Two qubits with antisymmetric exchange, and one mode with transverse coupling

With Pauli matrices X, Y, Z and an untruncated oscillator a, in units of a's quantum,
H = 0.25(Z₁ + Z₂) − 0.25(X₁Z₂ − Z₁X₂) + a†a + 0.6X₂(a + a†).
Bound the ground energy E from below, by sums of squares and by constraints on the ground state's moments.

Bounds are rounded outwards (lower ones down, upper ones up). Gaps and percentages come from the printed numbers, unless stated otherwise.

H is real. A Ritz state with up to 8 quanta gives E ≤ −0.96814292, which is S ≈ 0.261 below the uncoupled level at −0.707. Dropping the square A†A with A = 0.6X₂ + a leaves −0.36 + 0.25(Z₁ + Z₂) − 0.25(X₁Z₂ − Z₁X₂), so E ≥ −1.0672, a gap of 0.38 S.

Any other squares A†A may be dropped too, if what remains acts on the qubits alone. Letting A combine a, a† and qubit operators of the same symmetry gives −0.9803, closing 88% of that gap. Further terms in A, the best pair first, with the runners-up in brackets:
Z₂a and Z₂a†: −0.9741, 94% closed (in their place, the pair with X₁Z₂a would reach about −0.9741 and that with Y₁Y₂a −0.9748).
Z₁X₂a and Z₁X₂a†: −0.96891, 99% closed (in their place, the pair with iZ₁Y₂a would reach about −0.96891 and that with X₂a −0.96993).

Pruned and rounded, such a certificate is H = R + Σ Qᵢⱼvᵢ†vⱼ, with Q positive semidefinite and given by its lower triangle:
v = (X₂, iY₂, iX₁Y₂, Y₁Y₂, Z₁Z₂, a, a†),
Q = [0.422; −0.125, 0.108; 0.125, −0.054, 0.108; 0.056, −0.039, 0.082, 0.07; −0.056, 0.082, −0.039, −0.035, 0.07; 0.538, −0.05, 0.05, −0.04, 0.04, 0.967; 0.062, −0.05, 0.05, 0.04, −0.04, 0, 0.033].
Expanding reproduces H's terms with oscillators, here up to adjoints:
X₂a: 0.538 + 0.062 = 0.6
a†a: 0.967 + 0.033 = 1
iY₂a: 0.05 − 0.05 = 0
iX₁Y₂a: −0.05 + 0.05 = 0
Y₁Y₂a: −0.04 + 0.04 = 0
Z₁Z₂a: 0.04 − 0.04 = 0
What remains is R = −0.811 + 0.108X₁ + 0.086Z₁ − 0.07X₁X₂ + 0.086Z₁X₂, whose lowest eigenvalue gives E ≥ −0.989. This short version closes 79% of the first gap.

Allowing every A that is linear in the oscillator is the same as minimizing ⟨H⟩ over moments of degree 2 with all ⟨A†A⟩ ≥ 0, and gives −0.96873. An eigenstate also has ⟨[H, O]⟩ = 0, which that optimum violates. Of the most violated cases, these four gain most, with shares from unrounded bounds:
[H, X₁a²] = −1.2X₁X₂a − 2X₁a² + 0.5iY₁a² + 0.5iY₁X₂a² has the mean 0.023. Imposed alone, it closes 18% of what is left.
[H, iY₁a²] = −1.2iY₁X₂a + 0.5X₁a² − 2iY₁a² + 0.5(X₁X₂a² + Z₁Z₂a²) has the mean −0.021. Imposed alone, it closes 16% of what is left.
[H, iY₁X₂a²] = −1.2iY₁a + 0.5X₁a² + 0.5(X₁X₂a² − Y₁Y₂a²) − 2iY₁X₂a² has the mean −0.021. Imposed alone, it closes 16% of what is left.
[H, X₁X₂a] = −0.6X₁ + 0.5i(Y₁a − Y₂a) − X₁X₂a + 0.5i(X₁Y₂a + Y₁X₂a) has the mean −0.011. Imposed alone, it closes 15% of what is left.
A ground state has ⟨O†[H, O]⟩ ≥ 0 as well, since O cannot lower its energy. One case limits the fourth moment:
O = a²: ⟨1.2X₂a†²a + 2a†²a²⟩ ≤ 0.

In the table O runs over the products whose commutator fits the degree, and ⟨Oᵢ†[H, Oⱼ]⟩ is a positive matrix.
constraints | moments | lower bound | gap/S | time
degree 2: squares | 51 | −0.96873 | 0.0022 | 20 ms
and [H, O] | 51 | −0.968236 | 3.6e-4 | 20 ms
and O†[H, O] | 51 | −0.9681443* | 5.3e-6 | 70 ms
degree 4: squares alone | 125 | −0.96873 | 0.0022 | 80 ms
and O†[H, O] for O = a² | 125 | −0.9681498 | 2.6e-5 | 50 ms
and [H, O] | 125 | −0.9681447 | 6.8e-6 | 70 ms
and O†[H, O] | 125 | −0.96814293* | 3.8e-8 | 0.2 s
*Proved, but the solver was too inaccurate to tell whether these constraints give more.
Squares of degree 4 alone gain nothing, as their quartic terms cannot cancel. The solver's residuals are bounded with the ground state's ‖aᵏψ‖ ≤ 0.6ᵏ, which follows from taking those powers for O. Maximizing ⟨H⟩ under the last row's constraints gives E ≤ −0.9681429 with no trial state.

With ⟨H⟩ held below the Ritz bound, the sixth row encloses these moments of the equal mixture of ground states:
moment | first row's optimum (uncertified) | proved
⟨Z₁⟩ | −0.848 | [−0.8502, −0.8501]
⟨Z₂⟩ | −0.436 | [−0.4358, −0.4357]
⟨X₁Z₂⟩ | 0.436 | [0.4357, 0.4358]
⟨Z₁X₂⟩ | −0.848 | [−0.8502, −0.8501]
⟨X₂a⟩ | −0.483 | [−0.4810, −0.4809]
⟨a²⟩ | 0.290 | [0.2885, 0.2886]
⟨a†a⟩ | 0.254 | [0.2519, 0.2520]